Ground-state conditions on ⟨X⟩ for the transverse-field Ising antiferromagnet on the stacked star lattice, J = (0.5, 1, 1), h = 2

Spins 1/2 with Pauli matrices X, Y, Z sit on the infinite stacked star lattice (identical layers directly above each other). Its 3D cell has six sites (A1 to A6), and A6(0,−1,0) is A6 shifted by (0,−1,0) cells. Each cell's 15 bonds form three symmetry classes:
class 1, J₁ = 0.5: A1–A2, A1–A3, A2–A3, A4–A5, A4–A6, A5–A6 (in a layer, making triangles)
class 2, J₂ = 1: A1–A6(0,−1,0), A2–A4, A3–A5(−1,0,0) (in a layer, making dimers)
class 3, J₃ = 1: A1–A1(0,0,1), A2–A2(0,0,1), A3–A3(0,0,1), A4–A4(0,0,1), A5–A5(0,0,1), A6–A6(0,0,1) (between layers, making chains)
H = Σ J ZᵢZⱼ − h Σ Xᵢ counts each bond once, with h = 2. Bound x, the mean of ⟨X⟩ over the sites, from both sides, for every periodic state that has the least energy per site, e.

Bounds and ranges are rounded outwards (lower ends down, upper ends up). Widths and percentages come from the printed numbers.

Let z₁, z₂, z₃ be the means of ⟨ZZ⟩ over each class and x that of ⟨X⟩ over the sites. Then e = 0.5 z₁ + 0.5 z₂ + z₃ − 2x. A ground state is stationary, ⟨[H, O]⟩ = 0 for any local O. It is also stable, ⟨P†[H, P]⟩ ≥ 0, as no local operator P can lower its energy (Bratteli–Kishimoto–Robinson). Both conditions are linear in the state, so they survive averaging over symmetries.

Call A1 site 0 and its neighbours A2, A3, A6(0,−1,0), A1(0,0,1), A1(0,0,−1) sites 1 to 5. Then
  [H, Z₀]/2i = 2Y₀
  [H, Y₀]/2i = −2Z₀ − 0.5 X₀Z₁ − 0.5 X₀Z₂ − X₀Z₃ − X₀Z₄ − X₀Z₅
For P = aZ₀ + ibY₀, stability reads a²(2x) + 2ab(2) + b²(2x − z₁ − z₂ − 2z₃) ≥ 0 for all real a and b. So x > 0 and, since |⟨ZZ⟩| ≤ 1, the determinant gives 2x² + 4x ≥ 2. That alone proves x ≥ 0.414.
Stationarity of Y₀Z₁, with equivalent strings merged, is
  −0.5 x + 2⟨Y₀Y₁⟩ − 2z₁ − 0.5 ⟨X₀Z₁Z₂⟩ − ⟨X₀Z₁Z₃⟩ − 2⟨X₀Z₁Z₄⟩ = 0.

Any state bounds e from above. These repeat a unit along the given cell vectors, perhaps with commuting or disjoint gates on top, so that interval arithmetic can evaluate them on the infinite lattice.
optimized unit | repeated by | e ≤
twelve unentangled spins | (1,0,0) (0,1,0) (0,0,2) | −2.2757
twelve spins with 30 commuting gates exp(−iθSᶻSᶻ), one a bond, in local axes | (1,0,0) (0,1,0) (0,0,2) | −2.3042
one 16-site and one 8-site cluster | (1,0,0) (0,1,0) (0,0,4) | −2.2999
one 16-site and one 8-site cluster joined by four 4-site gates | (1,0,0) (0,1,0) (0,0,4) | −2.3075

The matrix ⟨P†Q⟩ over any list of operators is positive semidefinite in every state. A ground state averaged over symmetries keeps its energy, so entries can be equated under translations and 24 point operations, and many vanish or coincide by spin symmetries and time reversal. Optimizing over the remaining entries, or moments, is a semidefinite program, whose dual certificate is verified in interval arithmetic. The list is centred on A1, with 1 included, and reach is the sum of an operator's sites' distances from the centre, in bonds. This positivity uses X, Y, Z to reach 2 (54); H's own bond strings to reach 4 (27); other Pauli strings on bonds to reach 2 (48); products of spins two steps apart to reach 2 (189). Stability uses X, Y, Z to reach 1 (18); bond strings to reach 2 (54). The equations come from those short products O of two listed operators whose commutator needs no new moment. Each row minimizes and maximizes x, and also e where no trial energy is assumed.
row | constraints | moments | equations | x | width, of the possible 2 | e | seconds for x
1 | positivity, and e at most the unentangled state's | 1328 | 0 | 0.477 to 0.896 | 21% | ≥ −2.3486 | 3
2 | positivity, and e at most the best trial state's | 1328 | 0 | 0.534 to 0.852 | 16% | ≥ −2.3486 | 2
3 | positivity and stationarity, with no trial state | 1328 | 32 | −0.898 to 0.900 | 90% | −2.3472 to 2.5159 | 2
4 | row 3, and stability for P on one site | 1328 | 32 | 0.583 to 0.900 | 16% | −2.3472 to −2.0164 | 3
5 | row 3, and stability for sums of one-site operators | 1328 | 32 | 0.593 to 0.900 | 15% | −2.3472 to −2.1245 | 3
6 | row 5, with bond strings in those sums | 1458 | 62 | 0.635 to 0.896 | 13% | −2.3472 to −2.1939 | 4
7 | row 6 without stationarity | 1458 | 0 | 0.630 to 0.904 | 14% | −2.3485 to −2.1853 | 3
8 | row 6, and e at most the best trial state's | 1458 | 62 | 0.635 to 0.787 | 7.6% | ≥ −2.3472 | 5
9 | row 8 with longer lists | 3270 | 368 | 0.642 to 0.778 | 6.8% | ≥ −2.3392 | 42

Row 9 takes three-spin products to reach 2 (270) for positivity and X, Y, Z to reach 3 (120) for stability. The trial energy alone (row 2) leaves a window of 0.318, stability and stationarity alone (row 6) leave 0.261, and together (row 8) they leave 0.152. With no wavefunction at all, the conditions prove e ≤ −2.1939, which is weaker than even the unentangled state.

The rows' certificates aren't printed. Row 9 gives the best lower bound on e, and a trial state the best upper one. So −2.3392 ≤ e ≤ −2.3075, which is 0.0318 to 0.0635 below the unentangled state's −2.2757.
The result is 0.642 ≤ x ≤ 0.778, from row 9. The unentangled state has 0.607, which is ruled out, and the best trial state has 0.669. Row 8 also bounds other symmetry-averaged means:
mean | proved range
z₁ | −0.262 to −0.148
z₂ | −0.617 to −0.419
z₃ | −0.617 to −0.417
ZZ on A1–A2(0,0,1) (2 steps apart) | 0.121 to 0.257
ZZ on A1–A6(0,−1,1) (2 steps apart) | 0.335 to 0.590
ZZ on A1–A4(0,0,1) (3 steps apart) | −0.272 to −0.050

At other fields, row 6 needs no trial state to give:
h | x | e | width of e's range, relative to its lower end
0.5 | 0.153 to 0.689 | −1.7053 to −0.7868 | 54%
1 | 0.310 to 0.772 | −1.8257 to −1.2682 | 31%
1.5 | 0.473 to 0.843 | −2.0388 to −1.7303 | 15%
2.5 | 0.785 to 0.929 | −2.7334 to −2.6653 | 2.5%
3 | 0.898 to 0.950 | −3.1728 to −3.1442 | 0.90%
4 | 0.963 to 0.972 | −4.1178 to −4.1105 | 0.18%